The best order of 6 unequal line charges in a linear harmonic trap

6 classical particles move on the x axis: 1 of kind A (charge q = 1, trap energy 1.5x²), 4 of kind B (charge q = 2, trap energy 0.5x²) and 1 of kind C (charge q = 3, trap energy 0.5x²). A pair at distance r adds −qq′ ln r. Find the order in the ground state, and enclose its energy E₀.

Bounds, including the cost of other orders, are rounded outwards (lower ones down, upper ones up), and the closest rival's energy down and its slack up. Percentages come from the printed bounds.

Clusters first. Write each trap energy as kx²/2. The k total 8, so Lagrange's identity bounds the trap energy below by Σ_pairs kk′r²/16, and each pair can be minimized alone.
pair | number | energy | best r | minimum
AB | 4 | (3/16)r² − 2 ln r | 2.309 | −0.6740
AC | 1 | (3/16)r² − 3 ln r | 2.828 | −1.6192
BB | 6 | (1/16)r² − 4 ln r | 5.657 | −4.9315
BC | 4 | (1/16)r² − 6 ln r | 6.928 | −8.6136
So E₀ ≥ −68.36. The sum of a triple's three such pair energies has the minimum (certified as below) BAB −6.198 (×6), BAC −10.663 (×4), BBB −13.408 (×4), BBC −20.772 (×6). Each pair lies in 4 triples, and dividing the total by 4 gives E₀ ≥ −64.53. The 15 clusters of 4, divided by 6, give −58.87. The 6 clusters of 5, divided by 4, give −56.19.

In a fixed order each pair energy is convex in x′ − x, so it lies above its tangent at trial positions, a constant force qq′/r. The particles then decouple. With G the net force on one from the others, minimizing kx²/2 − Gx gives E ≥ E_trial − Σ (kx − G)²/(2k) for that whole order. Take BBBABC at −4.6, −2.6, −0.8, 0.3, 2, 5. For each later particle, a row gives the distance, the pair energy and the force on that particle.
B₁ | 2, −2.7726, 2 | 3.8, −5.34, 1.053 | 4.9, −3.1785, 0.408 | 6.6, −7.5483, 0.606 | 9.6, −13.5706, 0.625
B₂ | 1.8, −2.3511, 2.222 | 2.9, −2.1294, 0.69 | 4.6, −6.1042, 0.87 | 7.6, −12.1689, 0.789
B₃ | 1.1, −0.1906, 1.818 | 2.8, −4.1185, 1.429 | 5.8, −10.5471, 1.034
A₄ | 1.7, −1.0613, 1.176 | 4.7, −4.6427, 0.638
B₅ | 3, −6.5917, 2
particle | G | kx | slack
B₁ | −4.692 | −4.6 | 0.00423
B₂ | −2.571 | −2.6 | 0.000421
B₃ | −1.006 | −0.8 | 0.0212
A₄ | 1.102 | 0.9 | 0.00680
B₅ | 2.081 | 2 | 0.00328
C₆ | 5.086 | 5 | 0.00370
The rows' pair energies sum to −32.41 − 22.7536 − 14.8562 − 5.704 − 6.5917, and the trap adds 28.9150. The minimum for BBBABC is therefore in [−53.441, −53.400].

trial for BBBABC | lower | upper | gap/(Σ_pairs qq′)
equal spacing 1.9 from −4.85, matched to the equilibrium | −58.2 | −51.2 | 12%
equilibrium rounded to 0.1 | −53.441 | −53.400 | 0.069%
equilibrium rounded to 0.01 | −53.41233 | −53.41213 | 0.00034%
equilibrium rounded to 0.001 | −53.4121808 | −53.4121784 | 4.1×10⁻⁶%
Here Σ_pairs qq′ = 59. Measured from the final upper bound, the cluster bounds leave 25%, 19%, 9.3% and 4.7%.

The closest rival, BBABBC, taken at −4.4, −2.3, −0.5, 0.6, 2.3, 5.3, has the unbalanced forces −0.033, 0.055, 0.074, −0.232, 0.234, −0.098, so it can't go below its energy less its slack, −53.030 − 0.063 = −53.093. Certifying all 15 orders (up to reflection) at their equilibria, in interval arithmetic, took 0.02 s.
rank | order | spacings | E, at least
1 | BBBABC | 2.03, 1.78, 1.16, 1.71, 3.01 | −53.4121792
2 | BBABBC | 2.12, 1.79, 1.06, 1.78, 2.92 | −53.041
3 | BBBBAC | 1.99, 1.73, 1.55, 0.74, 3.53 | −49.92
4 | BBBACB | 2.03, 1.78, 1.19, 2.19, 2.27 | −49.86
5 | BBABCB | 2.12, 1.81, 1.06, 2.26, 2.18 | −49.38
6 | BABBBC | 2.66, 0.67, 1.50, 1.74, 2.88 | −48.82
7 | BBACBB | 2.11, 1.85, 1.34, 2.04, 2.00 | −48.01
8 | BABBCB | 2.67, 0.66, 1.51, 2.23, 2.13 | −45.05
9 | BACBBB | 2.71, 0.83, 1.88, 1.72, 1.97 | −43.57
10 | BABCBB | 2.68, 0.66, 1.84, 1.98, 1.96 | −43.50
11 | ABBBBC | 0.46, 1.29, 1.54, 1.73, 2.86 | −40.10
12 | ABBBCB | 0.45, 1.28, 1.55, 2.22, 2.10 | −36.22
13 | ACBBBB | 0.55, 1.73, 1.58, 1.69, 1.95 | −35.52
14 | ABBCBB | 0.45, 1.28, 1.89, 1.94, 1.94 | −34.53
15 | ABCBBB | 0.44, 1.51, 1.88, 1.70, 1.95 | −34.36
The first equilibrium's energy is at most −53.4121791. So −53.4121792 ≤ E₀ ≤ −53.4121791, and the ground state is BBBABC. Any inequivalent order costs at least 0.37 more, about 0.63% of Σ_pairs qq′.